Moment bounds for a triangle of two-orbital ions with four electrons

The cluster has six orbitals and four electrons, with model parameters in eV:
- ions A, B and C: orbitals a and b at ε = 0; U = 3, J = 0.7
Each atom has Σ εᵢnᵢ + U Σ nᵢ↑nᵢ↓, plus Kanamori's (U − 5J/2)nᵢnⱼ − 2J Sᵢ·Sⱼ + J(c†ᵢ↑c†ᵢ↓cⱼ↓cⱼ↑ + h.c.) for each pair of its orbitals. The hopping −t Σσ (c†ᵢσ cⱼσ + h.c.) has t = 0.2 for A(a)–B(a), B(a)–C(a) and A(a)–C(a); t = 0.1 for A(b)–B(b), B(b)–C(b) and A(b)–C(b).

E(S) is this finite model's lowest energy with total spin S, measured from 0.9 eV, the rounded minimum without hopping. Do high-degree operators on single atoms or bilinears between atoms give the better lower bound?

Bounds are rounded outwards (lower ones down, upper ones up, after a tiny safety margin that can shift even round values). Gaps and percentages come from the printed numbers.

Writing n(s) for n electrons with spin s, the interacting atoms have these lowest energies at and near their fillings:
- A, B and C: 0(0) at 0; 1(1/2) at 0; 2(0) at 2.3; 2(1) at 0.9; 3(1/2) at 5.5

Without hopping, a lowest state has 1(1/2) on A, 1(1/2) on B and 2(1) on C, at 0.9. With it, numerical eigenvectors give E(0) ≤ −0.4390, E(1) ≤ −0.3655 and E(2) ≤ −0.3999. For certified lower bounds we minimize ⟨H⟩ over symmetric moments that make ⟨X†Y⟩ positive semidefinite for X and Y in one list for the whole cluster, in a state annihilated by Σnᵢ − 4, by the total Sᶻ − S and S⁺, and by operators that lead to an impossible sector. The list always has 1, c, c† and the bilinears within each atom.

One route adds the bilinears between atoms, which gives the D, Q and G conditions. The other makes each interacting atom's density matrix positive, and adds the spin-½ parts of its cubic operators c†cc and quintic ones c†c†ccc, with adjoints, in which just one orbital, a hopping one, appears an odd number of times. For example, with A's orbitals numbered in order, the commutator of c₁↑ with that atom's energy is 3n₁↓c₁↑ + 0.9n₂↑c₁↑ + 1.6n₂↓c₁↑ − 0.7S⁻₂c₁↓ + 0.7c†₁↓c₂↓c₂↑. Spin dressing adds Sᶻc↑ + S⁻c↓, with an ion's spin and another atom's hopping electron.

constraints | moments for each S | seconds | E(0) ≥ | E(1) ≥ | E(2) ≥ | gap/|E(0)|
atomic density matrices | 27, 51, 51 | 0.1 | −1.201 | −0.901 | −0.4001 | 174%
those + cubic | 55, 107, 107 | 0.2 | −0.617 | −0.592 | −0.4001 | 41%
those + cubic + quintic | 115, 227, 227 | 0.5 | −0.590 | −0.561 | −0.4001 | 34%
DQG | 50, 108, 108 | 0.2 | −0.700 | −0.588 | −0.4001 | 59%
DQG + atomic density matrices | 53, 113, 113 | 0.2 | −0.637 | −0.502 | −0.4001 | 45%
both routes | 133, 273, 273 | 0.8 | −0.569 | −0.474 | −0.4001 | 30%
both + spin dressing | 165, 343, 343 | 1.4 | −0.5197 | −0.4513 | −0.4001 | 18%

For the singlet, which hopping takes down to −0.439 eV, DQG leaves 1.7 times the gap that the atomic route does. The trial states put the quintet 39.1 meV above the singlet, and the table proves at least 38.9 meV. These are some uncertified optimal moments for S = 0, each rounded on its own, where a hop is Σσ (c†c + h.c.).

mean of | first row | with cubic | DQG | last row | trial state, symmetrized
electrons in A(a) | 0.667 | 0.556 | 0.683 | 0.673 | 0.666
electrons in A(b) | 0.667 | 0.777 | 0.651 | 0.660 | 0.667
spin squared on A | 1.167 | 1.145 | 1.125 | 1.138 | 1.141
hop A(a)–B(a) | 1.333 | 0.858 | 0.697 | 0.776 | 0.767
hop A(b)–B(b) | 1.333 | 0.626 | 0.605 | 0.688 | 0.654
spin product of A and B | −0.583 | −0.573 | −0.563 | −0.569 | −0.570

Scaling every hopping changes the comparison as follows, leaving out S = 2 (within 1 meV throughout).

S | factor | E(S) ≤ | with cubic | gap | DQG | gap
0 | 0.25 | −0.0586 | −0.1432 | 144% | −0.339 | 478%
0 | 0.5 | −0.1561 | −0.292 | 87% | −0.435 | 179%
0 | 2 | −1.2115 | −1.407 | 16% | −1.407 | 16%
0 | 4 | −3.1338 | −3.331 | 6.3% | −3.240 | 3.4%
1 | 0.25 | −0.0782 | −0.1417 | 81% | −0.327 | 318%
1 | 0.5 | −0.1627 | −0.288 | 77% | −0.396 | 143%
1 | 2 | −0.9545 | −1.275 | 34% | −1.111 | 16%
1 | 4 | −2.4324 | −2.784 | 14% | −2.5082 | 3.1%